Weighted cluster bounds for the infinite-U Hubbard model on a chain with four-rings and three sites per cell at n = 2/3

Spin-½ electrons move on an infinite one-dimensional lattice with sites A, B and C in each cell, and the operators c are projected so that no site is doubly occupied. Each cell's bonds, with the far end's cell offset in brackets, are of four types:
  α: A–C
  β: B–C
  γ: A–B(1), B–A(1)
  δ: B–B(1)
Coordination numbers are 3 for A, 5 for B, and 2 for C.

  H = −Σ_bonds t T_ij,

with T_ij = Σ_σ (c†_iσ c_jσ + h.c.) and n_i = n_i↑ + n_i↓. Here t = 1. There are n = 2/3 electrons per site, or 2 per cell, and e is the ground-state energy per site. How well do clusters of 2 to 10 sites bound e from below?

Bounds are rounded outwards (lower ones down, upper ones up), and levels are rounded down unless marked “about”. Unless stated otherwise, gaps and percentages come from the printed numbers.

Single bonds. Sharing each site's terms equally among its bonds writes H − μ Σ n_i, with μ = 3, as a sum of two-site operators h.
  α, 1 per cell (1 = A, 2 = C): h = −T_12 − n_1 − 1.5 n_2. With N = 0 to 2 electrons the lowest levels are 0, −1.25 − 0.25√17 ≥ −2.2808 and −2.5.
  β, 1 per cell (1 = B, 2 = C): h = −T_12 − 0.6 n_1 − 1.5 n_2. The levels are 0, −1.05 − 0.05√481 ≥ −2.1466 and −2.1.
  γ, 2 per cell (1 = A, 2 = B): h = −T_12 − n_1 − 0.6 n_2. The levels are 0, −0.8 − 0.2√26 ≥ −1.8199 and −1.6.
  δ, 1 per cell (1 = B, 2 = B): h = −T_12 − 0.6(n_1 + n_2). The levels are 0, −1.6 and −1.2.
A cell has ⟨Σ n_i⟩ = 2, so e ≥ [−2.5 − 2.1466 + 2 × (−1.8199) − 1.6 + 3 × 2]/3 ≥ −1.2955.

Upper bounds come from trial states. Uncorrelated sites, filled at random, have energy 0. A Fermi sea with one fixed spin direction on each site (a net spin of 0.33 per site) gives e ≤ −0.6644. Matrix-product states of bond dimension 16, 40 and 100 give e ≤ −0.7035, −0.7099 and −0.7114. A gap is the distance from a lower bound to −0.7114, relative to the energy 0.7114 gained over the uncorrelated sites.

Anderson's clusters. Averaging a ground state over the lattice's symmetries keeps its energy and gives equivalent terms equal means. So if a cluster operator h has the same total coefficient, for each type of term, as one cell of H − μ Σ n_i, then 3e − 2μ = ⟨h⟩, which is at least the lowest level λ of h over all sectors of particle number and Sᶻ. Each bound has its own best μ, and a cluster's means refer to a mixture of the lowest states of h with the right density. Several clusters (I, II, …) may share h, and then their λ add. In equal sharing, each of them counts once for every symmetric copy that it has per cell. The table gives the lower bound on e when each total is shared equally, and when the shares are optimized. Sites are named by position, so B1 is site B of cell 1.
row | sites | shape | bonds | largest sector | equal weights | optimized | gap | seconds
(a) | A0 B0 C0; A0 B0 B1 | path; path | 1α 1β; 1γ 1δ | 6 | −1.1866 | −1.1158 | 57% | <0.1
(b) | A0 B0 C0 B1 | 4-ring | 1α 1β 1γ 1δ | 12 | −0.9951 | −0.9881 | 39% | <0.1
(c) | B0 A1 B1 C1 B2 | three 4-rings | 1α 1β 2γ 2δ | 30 | −0.8493 | −0.8439 | 19% | <0.1
(d) | A0 B0 C0 A1 B1 C1 | two 4-rings | 2α 2β 2γ 1δ | 90 | −0.9177 | −0.9177 | 29% | <0.1
(e) | A0 B0 A1 B1 C1 B2 | three 4-rings, one dangling site | 1α 1β 3γ 2δ | 90 | −0.8856 | −0.8185 | 15% | 0.1
(f) | A0 B0 C0 A1 B1 C1 B2 | four 4-rings | 2α 2β 3γ 2δ | 210 | −0.8233 | −0.7999 | 12% | 0.4
(g) | A0 B0 A1 B1 C1 A2 B2 | three 4-rings, two dangling sites | 1α 1β 4γ 2δ | 210 | −0.8600 | −0.7845 | 10% | 0.3
(h) | B0 A1 B1 C1 A2 B2 C2 B3 | six 4-rings | 2α 2β 4γ 3δ | 560 | −0.7893 | −0.7701 | 8.3% | 0.6
(i) | A0 B0 C0 A1 B1 C1 A2 B2 C2 | five 4-rings | 3α 3β 4γ 2δ | 1680 | −0.7981 | −0.7709 | 8.4% | 1
(j) | A0 B0 A1 B1 C1 A2 B2 C2 B3 | six 4-rings, one dangling site | 2α 2β 5γ 3δ | 1680 | −0.8099 | −0.7574 | 6.5% | 2
(k) | A0 B0 C0 A1 B1 C1 A2 B2 C2 B3 | seven 4-rings | 3α 3β 5γ 3δ | 4200 | −0.7811 | −0.7534 | 5.9% | 19
(l) | A0 B0 A1 B1 C1 A2 B2 C2 A3 B3 | six 4-rings, two dangling sites | 2α 2β 6γ 3δ | 4200 | −0.8123 | −0.7495 | 5.4% | 7
With equal weights (d), (e), (g), (i), (j) and (l) each lose to some smaller cluster. Optimized, (h) with 8 sites beats every equal-weight row. At equal size, optimized (g) beats (f) and (l) beats (k) despite having fewer bonds.

Number the sites as listed, from 1. Row (a) has bonds α 13, β 23 in I and γ 13, δ 23 in II. Its optimized weights, at μ = 1.32, round to
  h on I = −T_13 − T_23 − 0.4 n_1 − 0.29 n_2 − 1.32 n_3.
  h on II = −2 T_13 − T_23 − 0.92 n_1 + 0.34 n_2 − 1.37 n_3.
With 0, 1, 2, … electrons the lowest levels are about 0.00, −2.33, −2.675, −2.01 on I; 0.00, −3.314, −3.312, −1.95 on II. The proved minima give e ≥ [−2.6754 − 3.3143 + 1.32 × 2]/3 ≥ −1.1166. A separate certificate, not shown, has less rounded coefficients, and its own minima over all particle numbers give −1.1158.

Row (c) has bonds α 24, β 34, γ 12 25, δ 13 35. Its optimized weights, at μ = 1.25, round to
  h = −T_24 − T_34 − 2(T_12 + T_25)/2 − (T_13 + T_35)/2 − 1.25 n_2 − 0.61(n_1 + n_5)/2 − 0.64 n_3 − 1.25 n_4.
The levels are about 0.00, −3.05, −4.85, −5.032, −5.029, −3.75. The proved minimum gives e ≥ [−5.0316 + 1.25 × 2]/3 ≥ −0.8439.

Row (e) has bonds α 35, β 45, γ 14 23 36, δ 24 46. Its optimized weights, at μ = 0.93, round to
  h = −T_35 − T_45 − 0.3 T_14 − 1.7(T_23 + T_36)/2 − (T_24 + T_46)/2 + 0.07 n_1 − n_3 − 0.34(n_2 + n_6)/2 − 0.59 n_4 − 0.93 n_5.
The levels are about 0.00, −2.72, −4.294, −4.315, −4.315, −4.13, −2.79. The proved minimum gives e ≥ [−4.3155 + 0.93 × 2]/3 = −0.8185.

Row (j) has bonds α 35 68, β 45 78, γ 14 23 37 46 69, δ 24 47 79. In its certificate, at μ = 1.16, h is the sum over rows of the coefficient times the average of the operators.
operators | equal share | mean at equal shares (uncertified) | optimized coefficient, rounded
T_ij on α bonds, total −1:
  T_35 | 1/2 | 0.59 | −0.52
  T_68 | 1/2 | 0.46 | −0.48
T_ij on β bonds, total −1:
  T_45 | 1/2 | 0.57 | −0.6
  T_78 | 1/2 | 0.50 | −0.4
T_ij on γ bonds, total −2:
  T_14 | 1/5 | 0.55 | −0.27
  T_23 | 1/5 | 0.66 | −0.32
  T_37 | 1/5 | 0.45 | −0.44
  T_46 | 1/5 | 0.34 | −0.66
  T_69 | 1/5 | 0.48 | −0.31
T_ij on δ bonds, total −1:
  T_24 | 1/3 | 0.52 | −0.28
  T_47 | 1/3 | 0.12 | −0.53
  T_79 | 1/3 | 0.48 | −0.19
n_i on A, total −1.16:
  n_1 | 1/3 | 0.84 | −0.05
  n_3 | 1/3 | 0.51 | −0.55
  n_6 | 1/3 | 0.68 | −0.56
n_i on B, total −1.16:
  n_2 | 1/4 | 0.59 | −0.13
  n_4 | 1/4 | 0.47 | −0.6
  n_7 | 1/4 | 0.63 | −0.32
  n_9 | 1/4 | 0.73 | −0.11
n_i on C, total −1.16:
  n_5 | 1/2 | 0.68 | −0.64
  n_8 | 1/2 | 0.76 | −0.52
The levels are about 0.00, −1.90, −3.27, −4.05, −4.47, −4.593, −4.593, −4.566, −4.37, −3.48. The proved minimum gives e ≥ [−4.5934 + 1.16 × 2]/3 = −0.7578. A separate certificate with less rounded coefficients gives −0.7574. Equal weights let ⟨T_24⟩ exceed ⟨T_47⟩ by 0.40, and the optimum brings both to about 0.35.

Reweighting (j) gains 0.0525, or 53% of its gap at equal weights. By the unrounded bounds of separate runs, reweighting only n_i gives 46% of that gain and only T_ij gives 37%.

The gap 0.0460 of (j) splits among the terms of H by the difference of their uncertified means:
term | coefficient per site | mean in the bound | in the best trial state | part of the gap
T_ij on α bonds | −1/3 | 0.447 | 0.414 | 0.011
T_ij on β bonds | −1/3 | 0.462 | 0.511 | −0.016
T_ij on γ bonds | −2/3 | 0.509 | 0.420 | 0.059
T_ij on δ bonds | −1/3 | 0.345 | 0.370 | −0.008

Result: −0.7495 ≤ e ≤ −0.7114, a gap of 5.4%. The lower bound comes from row (l), by a separate certificate that is not shown. The best mean-field energy found, −0.6644, is too high by 0.0470 to 0.0851.